The best shape of cluster for the mass-imbalanced Hubbard model on a branched chain with five sites per cell at n = 1/2

Spin-½ electrons move on an infinite one-dimensional lattice with sites A, B, C, D and E in each cell. Each cell's bonds, with the far end's cell offset in brackets, are of three types:
  α: A–C, A–D
  β: B–E
  γ: D–E, E–C(1)
Coordination numbers are 2 for A, C and D, 1 for B, and 3 for E.

  H = Σ_bonds [−t↑ T↑_ij − t↓ T↓_ij] + Σ_sites U d_i,

with T↑_ij = c†_i↑ c_j↑ + h.c., T↓_ij = c†_i↓ c_j↓ + h.c., n_i = n_i↑ + n_i↓ and d_i = n_i↑ n_i↓. Here t↑ = 1, t↓ = 0.5 and U = 2. There are n = 1/2 electrons per site, or 5/2 per cell, with any magnetization, and e is the ground-state energy per site.

Which of these clusters of six sites gives the highest lower bound on e? Sites are named by position, so B1 is site B of cell 1.
  (a) B0 E0 A1 C1 D1 E1
  (b) A0 B0 C0 D0 E0 C1
  (c) A0 B0 D0 E0 A1 C1

Bounds are rounded outwards (lower ones down, upper ones up). Gaps come from the printed numbers.

Averaging a ground state over the lattice's symmetries keeps its energy and gives equivalent terms equal means. The equivalent sites are C ~ D. So if a cluster operator h has the same total coefficient, for each type of term, as one cell of H − μ Σ n_i, then 5e − 2.5μ = ⟨h⟩, which is at least the lowest level λ of h over all sectors of particle number and Sᶻ. Each bound has its own best μ, and a cluster's means refer to a mixture of the lowest states of h with the right density. A cell has two α bonds, one β bond and two γ bonds, so with the sites numbered as listed, equal weights are:
cluster | bonds | shape | weight of a bond (α, β, γ) | of a site (A, B, C, E)
(a) | α 34 35, β 12, γ 24 56 | path | 1, 1, 1 | 1, 1, 1, 1/2
(b) | α 13 14, β 25, γ 45 56 | tree | 1, 1, 1 | 1, 1, 2/3, 1
(c) | α 13 56, β 24, γ 34 46 | tree | 1, 1, 1 | 1/2, 1, 1, 1

Upper bounds come from trial states. Uncorrelated sites, filled at random so as to minimize just the on-site terms, have energy 0. A Hartree–Fock state (local spins up to 0.22, a net spin of 0.15 per site) gives e ≤ −0.6191. Matrix-product states of bond dimension 16, 40 and 100 give e ≤ −0.6333, −0.6347 and −0.6350, the last with Sᶻ = 1/2 per cell. A gap is the distance from a lower bound to −0.6350, relative to the energy 0.6350 gained over the uncorrelated sites.

Each bound is at its best μ. N lists the particle numbers in one optimal mixture, with uncertified probabilities.
cluster | equal weights | optimized weights | gap | N | seconds
(a) | −0.7081 | −0.6900 | 8.7% | 3 (0.89), 4 (0.11) | 1
(b) | −0.7046 | −0.6722 | 5.9% | 3 (0.99), 4 (0.01) | 1
(c) | −0.6915 | −0.6915 | 8.9% | 3 (0.94), 4 (0.06) | 0.6

Cluster (b) is best after optimization, while with equal weights (c) is best. Reweighting helps (b) most, by 0.0324.

The weights of (a), at μ = −0.39, round to
  h = −0.52 T↓_34 − 0.48 T↓_35 − 0.5 T↓_12 − 0.9 T↓_24 − 0.1 T↓_56 − 1.35 T↑_34 − 0.65 T↑_35 − T↑_12 − 1.63 T↑_24 − 0.37 T↑_56 + 2 d_3 + 2 d_1 + 2.96 d_4 + 1.04 d_5 + 1.82 d_2 + 0.18 d_6 + 0.39 n_3 + 0.39 n_1 + 0.58 n_4 + 0.2 n_5 + 0.44 n_2 − 0.05 n_6.
With 0, 1, 2, … electrons the lowest levels are about 0.00, −1.81, −2.36, −2.475, −2.475, −2.35, −1.99, −1.02, 0.49, 2.55, 5.41, 8.67, 13.90. The proved minimum gives e ≥ [−2.4749 − 0.39 × 2.5]/5 ≥ −0.6900.

For (b), at μ = −0.49, h is the sum over rows of the coefficient times the average of the operators.
operators | equal share | mean at equal shares (uncertified) | optimized coefficient, rounded
T↑_ij on α bonds, total −2:
  T↑_13 | 1/2 | 0.81 | −0.5
  T↑_14 | 1/2 | 0.53 | −1.5
T↓_ij on α bonds, total −1:
  T↓_13 | 1/2 | 0.13 | −0.21
  T↓_14 | 1/2 | 0.35 | −0.79
T↑_ij on γ bonds, total −2:
  T↑_45 | 1/2 | 0.46 | −1.52
  T↑_56 | 1/2 | 0.62 | −0.48
T↓_ij on γ bonds, total −1:
  T↓_45 | 1/2 | 0.55 | −1
  T↓_56 | 1/2 | 0.39 | 0
d_i on C and D, total 4:
  d_3 | 1/3 | 0.01 | 0.44
  d_4 | 1/3 | 0.06 | 3.4
  d_6 | 1/3 | 0.02 | 0.16
n_i on C and D, total 0.98:
  n_3 | 1/3 | 0.44 | 0.06
  n_4 | 1/3 | 0.61 | 0.96
  n_6 | 1/3 | 0.42 | −0.04
The terms that leave no choice add −T↑_25 − 0.5 T↓_25 + 2 d_1 + 2 d_2 + 2 d_5 + 0.49 n_1 + 0.49 n_2 + 0.49 n_5.
The levels are about 0.00, −1.66, −2.116, −2.137, −2.134, −1.96, −1.68, −1.03, 0.13, 2.28, 5.30, 9.08, 14.90. The proved minimum gives e ≥ [−2.1375 − 0.49 × 2.5]/5 = −0.6725. A separate certificate, not shown, has less rounded coefficients, and its own minimum over all particle numbers gives −0.6722. Equal weights let ⟨T↑_13⟩ exceed ⟨T↑_14⟩ by 0.28, and the optimum brings both to about 0.63.

The gap 0.0372 of (b) splits among the terms of H by the difference of their uncertified means:
term | coefficient per site | mean in the bound | in the best trial state | part of the gap
T↑_ij on α bonds | −0.4 | 0.625 | 0.597 | 0.011
T↓_ij on α bonds | −0.2 | 0.286 | 0.227 | 0.012
T↑_ij on β bonds | −0.2 | 0.521 | 0.564 | −0.009
T↑_ij on γ bonds | −0.4 | 0.532 | 0.485 | 0.019
T↓_ij on γ bonds | −0.2 | 0.374 | 0.334 | 0.008
d_i on A | 0.4 | 0.027 | 0.022 | −0.002
d_i on C and D | 0.8 | 0.027 | 0.024 | −0.002
Three smaller terms, not listed, make up 0.0003.

Two shapes can share H, each adding its own λ. Pairing (b) with (c) gives −0.6703 and with (a) −0.6720.

Result: −0.6703 ≤ e ≤ −0.6350, a gap of 5.6%. The lower bound comes from pairing (b) with (c), by a separate certificate that is not shown. The best mean-field energy found, −0.6191, is too high by 0.0159 to 0.0512.

With U set to zero, the optimized bounds become (a) −0.7789, (b) −0.7584 and (c) −0.7669, so the lead is unchanged.